Raising a 2-RDM bound without knowing the answer: 8 electrons in 7 orbitals of the molecule C=CONC with its H6–C1–C2–O dihedral at 0°

The molecule C₃H₇NO (SMILES C=CONC, with its heavy atoms numbered from the left), with its H6–C1–C2–O dihedral at 0°. Bond lengths in Å: C1–C2 1.32; C1–H6, C1–H7 1.07. We keep 8 electrons in 7 localized RHF/6-31G orbitals, and freeze the other 32. Filled in the mean field: 1 = σ(C1–H7), 2 = σ(C1–H6), 3 = p(O), 4 = π(C1–C2). Empty: 5 = π*(C1–C2), 6 = σ*(C1–H7), 7 = σ*(C1–H6).

H = Σ h_pq E_pq + ½ Σ (pq|rs)(E_pq E_rs − δ_qr E_ps), where E_pq = a_p†a_q + b_p†b_q, and a and b annihilate up and down electrons. Our bounds are for this finite model, defined by these rounded integrals, with h_pq = h_qp, (pq|rs) = (qp|rs) = (rs|pq) and all others zero. Repulsion integrals under 12 were replaced by their mean field. All energies are in millihartree.
h11 = −3259, h22 = −3302, h33 = −2596, h44 = −2861, h55 = −2596, h66 = −2365, h77 = −2381, h12 = −134, h14 = 1, h16 = −373, h17 = −58, h24 = −1, h26 = −57, h27 = −347, h34 = −8, h35 = 84, h45 = −265, h56 = −2, h57 = −1, h67 = −20
(11|11) = 687, (11|22) = 405, (11|33) = 180, (11|44) = 383, (11|55) = 383, (11|66) = 644, (11|77) = 410, (22|22) = 689, (22|33) = 206, (22|44) = 382, (22|55) = 384, (22|66) = 415, (22|77) = 644, (33|33) = 750, (33|44) = 268, (33|55) = 316, (33|66) = 182, (33|77) = 202, (44|44) = 456, (44|55) = 461, (44|66) = 379, (44|77) = 377, (55|55) = 494, (55|66) = 381, (55|77) = 379, (66|66) = 652, (66|77) = 419, (77|77) = 652
(12|12) = 17, (14|14) = 21, (15|15) = 23, (16|16) = 158, (17|17) = 21, (24|24) = 21, (25|25) = 23, (26|26) = 21, (27|27) = 158, (35|35) = 35, (45|45) = 136, (46|46) = 13, (47|47) = 13, (56|56) = 16, (57|57) = 16, (67|67) = 21
(11|12) = 16, (11|26) = 28, (11|27) = 99, (11|34) = −21, (11|35) = −38, (11|45) = 107, (22|12) = 17, (22|16) = 99, (22|17) = 29, (22|34) = −19, (22|35) = −33, (22|45) = 109, (33|16) = 25, (33|27) = 13, (33|35) = 107, (33|45) = −63, (44|16) = 77, (44|27) = 77, (44|35) = −38, (44|67) = −18, (55|16) = 83, (55|27) = 82, (55|35) = −32, (55|45) = −19, (55|67) = −15, (66|26) = 22, (66|27) = 104, (66|34) = −20, (66|35) = −37, (66|45) = 106, (77|16) = 103, (77|17) = 22, (77|27) = −16, (77|34) = −18, (77|35) = −33, (77|45) = 105
(12|17) = 16, (12|26) = 16, (12|45) = 13, (12|67) = 14, (14|15) = 21, (14|46) = 14, (14|56) = 16, (15|25) = 13, (15|46) = 15, (15|56) = 17, (16|27) = 41, (16|45) = 36, (17|26) = 14, (17|67) = 18, (24|25) = 21, (24|47) = 14, (24|57) = 16, (25|47) = 15, (25|57) = 17, (26|67) = 18, (27|35) = −12, (27|45) = 35, (34|45) = −27, (46|56) = 14, (47|57) = 14

We want a good lower bound on the energy E of the lowest singlet, and will compare with a trial state only at the end. The variational 2-RDM (two-electron reduced density matrix) lower bound, or bootstrap, is a semidefinite program. Its unknowns are the one- and two-body moments (expectation values), and it minimizes ⟨H⟩ under conditions that the true state meets. The moments that it finds, the minimizer, need not be those of any state. They can be taken real, and averaged over spin rotations. We start with the sum rules ⟨N⟩ = 8, ⟨E_pq N⟩ = 8⟨E_pq⟩ and ⟨S²⟩ = 0, and with ⟨O†O⟩ ≥ 0 for every O that removes two electrons (the P condition), adds two (Q) or moves one (G). At each step we try further conditions, going on to larger ones, up to a limit, if none gains much. We shortlist them by their results, and from that list keep the cheapest that gains at least half as much as the best.

For orbital 1, say, α1 = a1†a1, β1 = b1†b1, α1′ = 1 − α1, n1 = E11, m1 = 2 − n1, S1 is its spin, and z1, s1 and d1 project on zero, single and double occupation. Numbers are computed in floating point unless they are called proved. Proved bounds are rounded outwards. Unproved energies and gains can be off by 1 in their last digit, as we round them so that they add up. Working uses the printed numbers, an expectation value given without working uses the unrounded moments, and a 0 may be a small number rounded.

Step 1. P, Q and G give −14343.750. We show a few of the moments, rounded, in units of 10⁻⁴.
moment | meaning | minimizer
n5 | electrons in π*(C1–C2) | 828
m4 | holes in π(C1–C2) | 801
m1 | holes in σ(C1–H7) | 205
m4n5 | holes in π(C1–C2) times electrons in π*(C1–C2) | 1591
m1n6 | holes in σ(C1–H7) times electrons in σ*(C1–H7) | 397
m2n7 | holes in σ(C1–H6) times electrons in σ*(C1–H6) | 394
S3·S4 | spin correlation of p(O) and π(C1–C2) | −8
S2·S7 | spin correlation of σ(C1–H6) and σ*(C1–H6) | −8
S1·S7 | spin correlation of σ(C1–H7) and σ*(C1–H6) | 7
E54² | a pair from π(C1–C2) to π*(C1–C2) | −3812
E61² | a pair from σ(C1–H7) to σ*(C1–H7) | −1884
E72² | a pair from σ(C1–H6) to σ*(C1–H6) | −1871

Erdahl's T1 condition is ⟨O†O + OO†⟩ ≥ 0 for any sum O of products of three annihilators. The three-body terms cancel. T2 is like T1, but for products of a creator followed by two annihilators. The negative eigenvalues of the whole T1 matrix, over spin orbitals, add up to −888 in those units, with most weight on products of the orbitals 156 (7%), 145 (7%), 245 (7%) and 257 (6%). Those of T2 add up to −4639, led by 5†45 (4%), 4†16 (3%), 4†45 (3%) and 4†27 (3%).

To find the numbered tests, we scan thousands of simple inequalities at the minimizer, and pick a few that it breaks, favouring short ones with a large estimated gain.

(1) This tests the amplitude for moving two electrons from σ(C1–H6) and π*(C1–C2) to π(C1–C2) and σ*(C1–H6) with the T2 operators u = b5†a4a5, v = b7†a4a7 and w = b7†a2a5, writing (u,v) for ⟨u†v + vu†⟩.
(u,u) = ⟨α4α5β5′ + α4′α5′β5⟩ = ⟨½ n5 − d5 + ⅔ S4·S5⟩ = ½(828) − 411 + ⅔(−3) = 1
(v,v) = ⟨α4α7β7′ + α4′α7′β7⟩ = ⟨½ n7 − d7 + ⅔ S4·S7⟩ = ½(203) − 97 + ⅔(0) = 4.5
(w,w) = ⟨α2α5β7′ + α2′α5′β7⟩ = ⟨½ n5 − ¼ m2n5 + ¼ m2n7 − ¼ n5n7 + ⅓ S2·S5 + ⅓ S2·S7 + ⅓ S5·S7⟩ = ½(828) − ¼(118) + ¼(394) − ¼(114) + ⅓(1) + ⅓(−8) + ⅓(−1) ≈ 452
(u,v) = ⟨−a5†b7†b5a7⟩ = ⟨⅔ S5·S7⟩ = ⅔(−1) ≈ −0.7
(u,w) = ⟨−a4†b7†b5a2⟩ = ⟨−⅓ E42E75 − ⅙ E72E45⟩ = −⅓(−312) − ⅙(167) ≈ 76
(v,w) = ⟨a4†a7†a5a2⟩ = ⟨⅙ E42E75 − ⅙ E72E45⟩ = ⅙(−312) − ⅙(167) ≈ −80
For O = 4u − 3v − w, (O,O) = 16(1) + 9(4.5) + 452 − 24(−0.7) − 8(76) + 6(−80) ≈ −563, which is impossible.

(2) The spin of σ(C1–H7) can couple to σ*(C1–H6) only while that holds one electron, and S1·S7 is −¾ in a singlet and ¼ in a triplet. So S1·S7 ≤ ¼ s7.
⟨¼ s7 − S1·S7⟩ = ¼(9) − 7 = −4.75, which is impossible.

(3) W = S1·S6 − S2·S6 vanishes unless σ*(C1–H7) has an unpaired electron. If only orbital 1 has one too, W ≥ −¾, and if only 2 has, W ≥ −¼. If both have, W is 0 in the quartet and ±½√3 in the doublets. So, rounding down, W ≥ −⅞ s6.
⟨⅞ s6 + S1·S6 − S2·S6⟩ = ⅞(7) + (−6) − 7 ≈ −6.9, which is impossible.

T2′ extends T2 by letting each of its two squares add its own single annihilators, on any of the same orbitals, to O. Braces limit O to some orbitals. Three sets in braces give the orbitals for each of O's three factors. Doublet or quartet limits O to that spin.
A condition's cost is its number of Lagrange multipliers: one for an equation or inequality, and r(r + 1)/2 for each spin block with r rows, which makes 3724 for P, Q and G. Its least eigenvalue is that of its matrix at the current minimizer, in the moments' units, with a row for each distinct product of operators. Its gain is the rise in the bound when we add it and solve again.
To search for good orbitals for a type of condition, we estimate the gains of many choices, solve with up to three of the most promising, and list the best. Other candidates may just take the orbitals of a numbered test. In all we solve with 16 conditions, and list 9.
condition | cost | least eigenvalue | gain
(2) alone | 1 | – | 0.057
(1) with any coefficients | 6 | −22 | 0.445
(2) for every choice of orbitals | 42 | – | 0.126
T1 on {2,7}{5,7}{2,4,7} | 101 | −24 | 0.944
T2 on {1,6}†{1,6}{4,5} | 172 | −39 | 1.090
(3) for every choice of orbitals | 210 | – | 0.125
quartet T2 on {2,4,5,7} | 300 | −27 | 1.300
doublet T2 on {2,7}†{4,5}{2,4,5,7} | 300 | −37 | 1.082
T2′ on {5,7}†{2,4}{5,7} | 336 | −24 | 0.814
We keep T1 on {2,7}{5,7}{2,4,7}, and the bound rises to −14342.806.

Step 2. The unit is now 10⁻⁵. From here on we mostly pick moments that have changed a lot, or that a test below depends on.
moment | meaning | last minimizer | minimizer
d6 | σ*(C1–H7) doubly occupied | 984 | 991
S2·S4 | spin correlation of σ(C1–H6) and π(C1–C2) | −49 | −152
S2·S6 | spin correlation of σ(C1–H6) and σ*(C1–H7) | 66 | 82
S5·S7 | spin correlation of π*(C1–C2) and σ*(C1–H6) | −11 | −131
E71E62 | electrons from σ(C1–H7) to σ*(C1–H6) and from σ(C1–H6) to σ*(C1–H7) | 689 | −344

The negative eigenvalues of T2 add up to −36961, led by 5†45 (4%), 4†16 (3%), 4†27 (3%) and 5†27 (3%).

(4) An odd number of electrons in σ(C1–H6) leaves a net spin. With Y = m2 − 1 and T = S2 − 2 S6, Y + 2Tz is odd, so its square is at least 1, and averaging over rotations gives 3Y² + 4T² ≥ 3.
⟨Y²⟩ = ⟨1 − m2 + 2 z2⟩ = 100000 − 1984 + 2(849) = 99714
⟨T²⟩ = ⟨¾ s2 + 3 s6 − 4 S2·S6⟩ = ¾(285) + 3(69) − 4(82) ≈ 93
⟨3Y² + 4T² − 3⟩ = 3(99714) + 4(93) − 300000 = −486, which is impossible.

(5) This tests the amplitude for moving two electrons from σ(C1–H7) and π*(C1–C2) to π(C1–C2) and σ*(C1–H7) with the T2 operators u = b6†a1a6, v = b2†a1a2 and w = b5†a4a6.
(u,u) = ⟨α1α6β6′ + α1′α6′β6⟩ = ⟨½ n6 − d6 + ⅔ S1·S6⟩ = ½(2051) − 991 + ⅔(−59) ≈ −4.8, which is already impossible
(v,v) = ⟨α1α2β2′ + α1′α2′β2⟩ = ⟨½ m2 − z2 + ⅔ S1·S2⟩ = ½(1984) − 849 + ⅔(−86) ≈ 86
(w,w) = ⟨α4β5′α6 + α4′β5α6′⟩ = ⟨½ n6 + ¼ m4n5 − ¼ m4n6 − ¼ n5n6 + ⅓ S4·S5 + ⅓ S4·S6 + ⅓ S5·S6⟩ = ½(2051) + ¼(15630) − ¼(1038) − ¼(1201) + ⅓(−21) + ⅓(−36) + ⅓(−12) ≈ 4350
(u,v) = ⟨−a2†b6†b2a6⟩ = ⟨⅔ S2·S6⟩ = ⅔(82) ≈ 55
(u,w) = ⟨−a4†b6†b5a1⟩ = ⟨−⅓ E41E65 − ⅙ E61E45⟩ = −⅓(−3137) − ⅙(1687) = 764.5
(v,w) = 0
For O = 8u − v − w, (O,O) = 64(−4.8) + 86 + 4350 − 16(55) − 16(764.5) + 2(0) ≈ −8983, which is impossible.

We can ask that a few orbitals have a positive reduced density matrix, with only the electron numbers and spins that the other orbitals can complete. Its higher moments are new unknowns, shared with any other condition on those orbitals. A density matrix has a row for each allowed state. Higher moments are chosen to make the least eigenvalue as large as possible, even where kept conditions share them.
We solve with 16 conditions, and list 9.
condition | cost | least eigenvalue | gain
(4) alone | 1 | – | 0.017
(4) for every choice of orbitals | 42 | – | 0.017
density matrix of {1,2,6} | 105 | −9.9 | 0.456
T2′ on {1,6}†{6}{4,5} | 146 | −389 | 0.407
quartet T2 on {2,4,5,7} | 300 | −142 | 0.402
quartet T2 on {1,4,5,6} | 300 | −265 | 1.116
T2 on {2,5,6}†{1,4}{2,6} | 378 | −148 | 0.490
T2 on {1,2,6}†{1,6}{4,5} | 378 | −410 | 1.049
doublet T2 on {1,2,6}†{4,5}{1,2,6} | 666 | −418 | 1.011
We keep quartet T2 on {1,4,5,6}, and the bound rises to −14341.690.

Step 3. The unit is now 10⁻⁴.
moment | meaning | last minimizer | minimizer
m4 | holes in π(C1–C2) | 789 | 773
z4 | π(C1–C2) empty | 374 | 363
m4n6 | holes in π(C1–C2) times electrons in σ*(C1–H7) | 104 | 49
S5·S6 | spin correlation of π*(C1–C2) and σ*(C1–H7) | −1 | −15
E64² | a pair from π(C1–C2) to σ*(C1–H7) | 65 | −133

The negative eigenvalues of T1 add up to −524, led by 127 (7%), 455 (7%), 445 (7%) and 156 (6%). Those of T2 add up to −2843, led by 4†27 (4%), 5†27 (4%), 4†16 (3%) and 2†45 (3%).

(6) X = n5 − m3 − m4, the electrons in p(O), π(C1–C2) and π*(C1–C2) less 4, takes integer values, so X² ≥ X.
⟨X⟩ = ⟨n5 − m3 − m4⟩ = 820 − 30 − 773 = 17
⟨X²⟩ = ⟨m3 + m4 + n5 + 2 z3 + 2 z4 + 2 d5 + 2 m3m4 − 2 m3n5 − 2 m4n5⟩ = 30 + 773 + 820 + 2(7) + 2(363) + 2(393) + 2(15) − 2(57) − 2(1530) = 5
⟨½X(X − 1)⟩ = ½(5) − ½(17) = −6, which is impossible.

We solve with 16 conditions, and list 7.
condition | cost | least eigenvalue | gain
(6) alone | 1 | – | 0.069
(6) for every choice of orbitals | 35 | – | 0.069
T2′ on {1,2,4}†{7}{2,4} | 231 | −11 | 0.365
quartet T2 on {1,2,4,7} | 300 | −13 | 0.469
T2 on {1,2,5}†{6,7}{1,2,5} | 837 | −15 | 0.797
T1 on {1,2,5,6,7} | 875 | −16 | 1.141
density matrix of {1,2,6,7} | 902 | −0.44 | 1.193
We keep T2 on {1,2,5}†{6,7}{1,2,5}, and the bound rises to −14340.893.

Step 4.
moment | meaning | last minimizer | minimizer
m1m2 | holes in σ(C1–H7) times holes in σ(C1–H6) | 63 | 26
m1n7 | holes in σ(C1–H7) times electrons in σ*(C1–H6) | 59 | 41
m2n5 | holes in σ(C1–H6) times electrons in π*(C1–C2) | 111 | 68
E21E76 | electrons from σ(C1–H7) to σ(C1–H6) and from σ*(C1–H7) to σ*(C1–H6) | −22 | −4
E61E45 | electrons from σ(C1–H7) to σ*(C1–H7) and from π*(C1–C2) to π(C1–C2) | 188 | 170

The negative eigenvalues of T1 add up to −307, led by 457 (11%), 126 (10%), 456 (9%) and 127 (7%). Those of T2 add up to −1559, led by 2†45 (4%), 4†45 (3%), 1†45 (3%) and 5†45 (3%).

(7) This tests the amplitude for moving two electrons from σ(C1–H6) and π*(C1–C2) to π(C1–C2) and σ*(C1–H6) with the T2 operators u = b7†a2a7, v = b7†a1a6, w = b6†a1a7 and x = b5†a4a7.
(u,u) = ⟨α2α7β7′ + α2′α7′β7⟩ = ⟨½ n7 − d7 + ⅔ S2·S7⟩ = 10
(v,v) = ⟨α1α6β7′ + α1′α6′β7⟩ = ⟨½ n6 − ¼ m1n6 + ¼ m1n7 − ¼ n6n7 + ⅓ S1·S6 + ⅓ S1·S7 + ⅓ S6·S7⟩ = 3
(w,w) = ⟨α1β6′α7 + α1′β6α7′⟩ = ⟨½ n7 + ¼ m1n6 − ¼ m1n7 − ¼ n6n7 + ⅓ S1·S6 + ⅓ S1·S7 + ⅓ S6·S7⟩ = 159
(x,x) = ⟨α4β5′α7 + α4′β5α7′⟩ = ⟨½ n7 + ¼ m4n5 − ¼ m4n7 − ¼ n5n7 + ⅓ S4·S5 + ⅓ S4·S7 + ⅓ S5·S7⟩ = 439
(u,v) = ⟨a2†a7†a6a1⟩ = ⟨⅙ E21E76 − ⅙ E71E26⟩ = 0
(u,w) = ⟨−a1†b7†b6a2⟩ = ⟨−⅓ E12E76 − ⅙ E72E16⟩ = 31
(u,x) = ⟨−a4†b7†b5a2⟩ = ⟨−⅓ E42E75 − ⅙ E72E45⟩ = 65
(v,w) = ⟨−a7†b7†b6a6⟩ = ⟨−½ E76²⟩ = −22
(v,x) = 0
(w,x) = ⟨−a4†b6†b5a1⟩ = ⟨−⅓ E41E65 − ⅙ E61E45⟩ = 60
For O = 9u − 5v − 2w − x, (O,O) = 81(10) + 25(3) + 4(159) + 439 − 90(0) − 36(31) − 18(65) + 20(−22) + 10(0) + 4(60) = −526, which is impossible.

We solve with 15 conditions, and list 8.
condition | cost | least eigenvalue | gain
(7) alone | 1 | – | 0.123
(7) with any coefficients | 10 | −4.9 | 0.128
T1 on {6,7}{1,2,4}{1,2,4} | 192 | −8.5 | 0.323
quartet T2 on {1,2,6,7} | 300 | −5.9 | 0.114
density matrix of {1,2,6,7} | 902 | −0.33 | 0.670
T2′ on {1,2,6,7}†{2,7}{4,5} | 1126 | −7.8 | 0.151
T2 on {1,3,4,5,7}†{2,5,7}{2,5,7} | 1155 | −8.6 | 0.207
doublet T2 on {1,4,5,7}†{2,7}{2,4,5,7} | 1176 | −8.6 | 0.223
We keep the density matrix of {1,2,6,7}, and the bound rises to −14340.223.

Step 5.
moment | meaning | last minimizer | minimizer
n5 | electrons in π*(C1–C2) | 806 | 797
m2n6 | holes in σ(C1–H6) times electrons in σ*(C1–H7) | 44 | 28
n6n7 | electrons in σ*(C1–H7) times electrons in σ*(C1–H6) | 49 | 21
S5·S7 | spin correlation of π*(C1–C2) and σ*(C1–H6) | −14 | −12
E61E72 | electrons from σ(C1–H7) to σ*(C1–H7) and from σ(C1–H6) to σ*(C1–H6) | −562 | −589

The negative eigenvalues of T1 add up to −231, led by 167 (7%), 456 (7%), 457 (7%) and 245 (7%). Those of T2 add up to −1247, led by 5†45 (5%), 4†45 (4%), 2†45 (4%) and 7†45 (3%).

(8) This tests the amplitude for moving two electrons from σ(C1–H6) and π*(C1–C2) to π(C1–C2) and σ*(C1–H6) with the T2 operators u = b5†a4a5, v = b3†a3a4, w = b6†a1a5 and x = b7†a2a5.
(u,u) = ⟨α4α5β5′ + α4′α5′β5⟩ = ⟨½ n5 − d5 + ⅔ S4·S5⟩ = 11
(v,v) = ⟨α3β3′α4 + α3′β3α4′⟩ = ⟨½ m3 − z3 + ⅔ S3·S4⟩ = 2
(w,w) = ⟨α1α5β6′ + α1′α5′β6⟩ = ⟨½ n5 − ¼ m1n5 + ¼ m1n6 − ¼ n5n6 + ⅓ S1·S5 + ⅓ S1·S6 + ⅓ S5·S6⟩ = 450
(x,x) = ⟨α2α5β7′ + α2′α5′β7⟩ = ⟨½ n5 − ¼ m2n5 + ¼ m2n7 − ¼ n5n7 + ⅓ S2·S5 + ⅓ S2·S7 + ⅓ S5·S7⟩ = 445
(u,v) = ⟨a3†b5†b3a5⟩ = ⟨−⅔ S3·S5⟩ = 1
(u,w) = ⟨−a4†b6†b5a1⟩ = ⟨−⅓ E41E65 − ⅙ E61E45⟩ = 55
(u,x) = ⟨−a4†b7†b5a2⟩ = ⟨−⅓ E42E75 − ⅙ E72E45⟩ = 65
(v,w) = 0
(v,x) = 0
(w,x) = ⟨−a1†b7†b6a2⟩ = ⟨−⅓ E12E76 − ⅙ E72E16⟩ = 30
For O = 8u − 3v − w − x, (O,O) = 64(11) + 9(2) + 450 + 445 − 48(1) − 16(55) − 16(65) + 6(0) + 6(0) + 2(30) = −291, which is impossible.

(9) This tests the amplitude for moving two electrons from σ(C1–H6) and π*(C1–C2) to π(C1–C2) and σ*(C1–H6) with the T2 operators u = E57a2, v = E42a2, w = E52a7 and x = E75a2.
(u,u) = ⟨n7 + ½ m2n5 − ½ m2n7 − ½ n5n7 − 2 S5·S7⟩ = 43
(v,v) = ⟨½ m4 + z2 − ½ m2m4⟩ = 433
(w,w) = ⟨n7 + ½ m2n5 − ½ m2n7 − ½ n5n7 − 2 S2·S5⟩ = 13
(x,x) = ⟨n5 − ½ m2n5 + ½ m2n7 − ½ n5n7 − 2 S5·S7⟩ = 924
(u,v) = ⟨½ E42E75⟩ = −141
(u,w) = ⟨−½ n7 − ¼ m2n5 + ¼ m2n7 + ¼ n5n7 + S2·S5 − S2·S7 + S5·S7⟩ = −10
(u,x) = ⟨E75²⟩ = 61
(v,w) = ⟨−½ E42E75 − ½ E72E45⟩ = 54
(v,x) = ⟨½ E24E75⟩ = −5
(w,x) = ⟨−½ E75²⟩ = −31
For O = 16u + 6v − 6w − x, (O,O) = 256(43) + 36(433) + 36(13) + 924 + 192(−141) − 192(−10) − 32(61) − 72(54) − 12(−5) + 12(−31) = −3316, which is impossible.

We solve with 19 conditions, and list 9.
condition | cost | least eigenvalue | gain
T1 on {6,7}{1,2,4}{1,2,4} | 192 | −2.3 | 0.056
T2 on {2,4,5}†{2,4,7}{2,4,7} | 423 | −5.3 | 0.139
density matrix of {2,4,5,7} | 902 | −0.35 | 0.359
quartet T2 on {1,2,4,5,7} | 1275 | −7.4 | 0.241
T1 on {6,7}{1,2,4,5,6}{1,2,4,5,7} | 1411 | −4.3 | 0.215
T2 on {3,5,6,7}†{3,5}{1,2,4} | 1476 | −4.1 | 0.210
T2′ on {2,4,5,7}†{2,7}{4,5,7} | 1588 | −15 | 0.252
T1 on {1,2,4,5,6,7} | 2695 | −7.5 | 0.645
T2 on {2,3,4,5,7}†{2,7}{2,3,4,5,7} | 3870 | −12 | 0.308
We keep the density matrix of {2,4,5,7}, and the bound rises to −14339.864.

Step 6.
moment | meaning | last minimizer | minimizer
m2m4 | holes in σ(C1–H6) times holes in π(C1–C2) | 57 | 26
m4n6 | holes in π(C1–C2) times electrons in σ*(C1–H7) | 49 | 44
n5n7 | electrons in π*(C1–C2) times electrons in σ*(C1–H6) | 69 | 38
E72² | a pair from σ(C1–H6) to σ*(C1–H6) | −1718 | −1732
E41E65 | electrons from σ(C1–H7) to π(C1–C2) and from π*(C1–C2) to σ*(C1–H7) | −250 | −255

The negative eigenvalues of T1 add up to −142, led by 167 (8%), 455 (7%), 456 (7%) and 156 (7%). Those of T2 add up to −817, led by 5†45 (4%), 4†16 (4%), 4†45 (4%) and 1†45 (3%).

(10) This tests the amplitude for moving two electrons from σ(C1–H7) and π*(C1–C2) to π(C1–C2) and σ*(C1–H7) with the T2 operators u = E41a6, v = E46a1, w = E56a6 and x = E14a6.
(u,u) = ⟨m1 − ½ m1m4 − ½ m1n6 + ½ m4n6 − 2 S1·S4⟩ = 35
(v,v) = ⟨m1 − ½ m1m4 − ½ m1n6 + ½ m4n6 − 2 S4·S6⟩ = 12
(w,w) = ⟨½ n5 + d6 − ½ n5n6⟩ = 449
(x,x) = ⟨m4 − ½ m1m4 + ½ m1n6 − ½ m4n6 − 2 S1·S4⟩ = 913
(u,v) = ⟨−½ m1 + ¼ m1m4 + ¼ m1n6 − ¼ m4n6 + S1·S4 − S1·S6 + S4·S6⟩ = −8
(u,w) = ⟨½ E41E65⟩ = −127
(u,x) = ⟨E41²⟩ = 65
(v,w) = ⟨−½ E41E65 − ½ E61E45⟩ = 45
(v,x) = ⟨−½ E41²⟩ = −32
(w,x) = ⟨½ E14E65⟩ = −11
For O = 13u − 4v + 4w − x, (O,O) = 169(35) + 16(12) + 16(449) + 913 − 104(−8) + 104(−127) − 26(65) − 32(45) + 8(−32) − 8(−11) = −1470, which is impossible.

We solve with 10 conditions, and list 6.
condition | cost | least eigenvalue | gain
(10) alone | 1 | – | 0.034
(10) with any coefficients | 10 | −7.4 | 0.034
density matrix of {1,4,5,6} | 902 | −0.19 | 0.392
T2′ on {1,5,6}†{1,5,6}{4,5,6} | 1446 | −7.2 | 0.229
T1 on {1,2,4,5,6,7} | 2695 | −6.2 | 0.355
T1 on {2,4,5}{1,2,3,5,6,7}{1,3,4,5,6,7} | 4774 | −7.7 | 0.534
We keep the density matrix of {1,4,5,6}, and the bound rises to −14339.472.

Step 7. The unit is now 10⁻⁵.
moment | meaning | last minimizer | minimizer
m2 | holes in σ(C1–H6) | 1926 | 1880
m1m4 | holes in σ(C1–H7) times holes in π(C1–C2) | 456 | 291
S1·S3 | spin correlation of σ(C1–H7) and p(O) | −30 | −5
S1·S4 | spin correlation of σ(C1–H7) and π(C1–C2) | −92 | −127
E62² | a pair from σ(C1–H6) to σ*(C1–H7) | −1373 | −1720

The negative eigenvalues of T1 add up to −832, led by 445 (8%), 456 (7%), 167 (7%) and 457 (7%). Those of T2 add up to −5318, led by 5†45 (4%), 1†36 (3%), 4†37 (3%) and 4†36 (3%).

(11) This tests the spins and occupations of σ(C1–H7), σ(C1–H6) and π(C1–C2) with the T2 operators u = b1†a1a4, v = b2†a2a4, w = b5†a4a5 and x = b2†a2a5.
(u,u) = ⟨α1β1′α4 + α1′β1α4′⟩ = ⟨½ m1 − z1 + ⅔ S1·S4⟩ = 67
(v,v) = ⟨α2β2′α4 + α2′β2α4′⟩ = ⟨½ m2 − z2 + ⅔ S2·S4⟩ = 73
(w,w) = ⟨α4α5β5′ + α4′α5′β5⟩ = ⟨½ n5 − d5 + ⅔ S4·S5⟩ = 138
(x,x) = ⟨α2β2′α5 + α2′β2α5′⟩ = ⟨½ m2 − z2 + ⅔ S2·S5⟩ = 182
(u,v) = ⟨−a1†b2†b1a2⟩ = ⟨⅔ S1·S2⟩ = −69
(u,w) = ⟨a1†b5†b1a5⟩ = ⟨−⅔ S1·S5⟩ = −27
(u,x) = 0
(v,w) = ⟨a2†b5†b2a5⟩ = ⟨−⅔ S2·S5⟩ = −23
(v,x) = ⟨−a5†a4α2′ + a5†a4β2′⟩ = ⟨⅙ E54m2 − ⅓ E52E24⟩ = 9
(w,x) = ⟨−a2†b5†b2a4⟩ = ⟨⅙ E54m2 − ⅓ E52E24⟩ = 9
For O = 10u + 10v + 3w − x, (O,O) = 100(67) + 100(73) + 9(138) + 182 + 200(−69) + 60(−27) − 20(0) + 60(−23) − 20(9) − 6(9) = −1610, which is impossible.

We solve with 15 conditions, and list 11.
condition | cost | least eigenvalue | gain
(11) with any coefficients | 10 | −7.6 | 0.011
density matrices of {1,3,4}, {1,5,7}, {2,3,4} and {2,5,6} | 420 | −1.5 | 0.048
T2 on {1,2,5}†{4,5}{1,2,5} | 681 | −7.9 | 0.012
density matrix of {1,2,4,5} | 902 | −0.65 | 0.186
T2 on {1,2,4}†{1,2,4}{5,6,7} | 1863 | −32 | 0.085
T1 on {2,4,5}{1,2,3,5,6,7}{1,3,4,5,6,7} | 4774 | −51 | 0.174
T2′ on {1,2,4,5}†{1,2,3,5}{1,2,3,4,5} | 6491 | −31 | 0.124
all of T1 | 6958 | −57 | 0.265
quartet T2 on {1,2,3,5,6,7}†{1,3,4,5,6,7}{2,3,4,5,6,7} | 8001 | −33 | 0.288
T2′ on {1,2,3,4,5,7}†{1,2,4,5}{1,2,3,4,5} | 14076 | −41 | 0.244
T2 on {1,2,4,5,7}†{2,3,4,5}{1,2,3,4,5,6} | 15365 | −33 | 0.098
We keep the density matrix of {1,2,4,5}, and the bound rises to −14339.286.

We stop here, as the conditions' gains have become small next to their total so far.

How much is still missing? The bound has risen by 4.464, while the sum of T2's negative eigenvalues, in units of 10⁻⁴, has gone from −4639 to −422. But that sum can't see what T2 itself misses, so a small one doesn't mean a small gap. To know, we need an upper bound.
A configuration lists the number of electrons in each orbital. The upper bound comes from a trial state, here the lowest singlet eigenvector, at −14338.680. Its main configurations, with their weights rounded down, are 2222000 94.3%, 2220200 3.4%, 0222020 0.71%, 2022002 0.70%, 1221110 0.17%, 2121101 0.17%. So the gap was 5.070 and is now 0.606, with 88% of it closed.

These seven additions cost 4846. Leaving out each addition in turn would lose 0.000, 0.000, 0.067, 0.862, 0.442, 0.385 and 0.186. So quartet T2 on {1,4,5,6}, for one, could now be dropped. For comparison, P, Q and G would leave 0.722 with all of T1 at a cost of 6958, or 0.047 with all of T2′ at a cost of 74781.

For the conditions that we kept, the Lagrange multipliers write H as a constant plus terms with nonnegative expectation values (a sum-of-squares certificate, too long to print). Rounding them and the trial state, checking in exact arithmetic and rounding the result outwards proves −14339.287 ≤ E ≤ −14338.680.
Evaluating the certificate in the trial state shows where the remaining gap is, rounded so as to add up: 0.050 in P, 0.065 in Q, 0.173 in G, 0.051 in T2 on {1,2,5}†{6,7}{1,2,5}, 0.044 in the density matrix of {1,2,6,7}, 0.073 in the density matrix of {2,4,5,7}, 0.058 in the density matrix of {1,4,5,6} and 0.092 in the density matrix of {1,2,4,5}. The other conditions have under 0.001 each.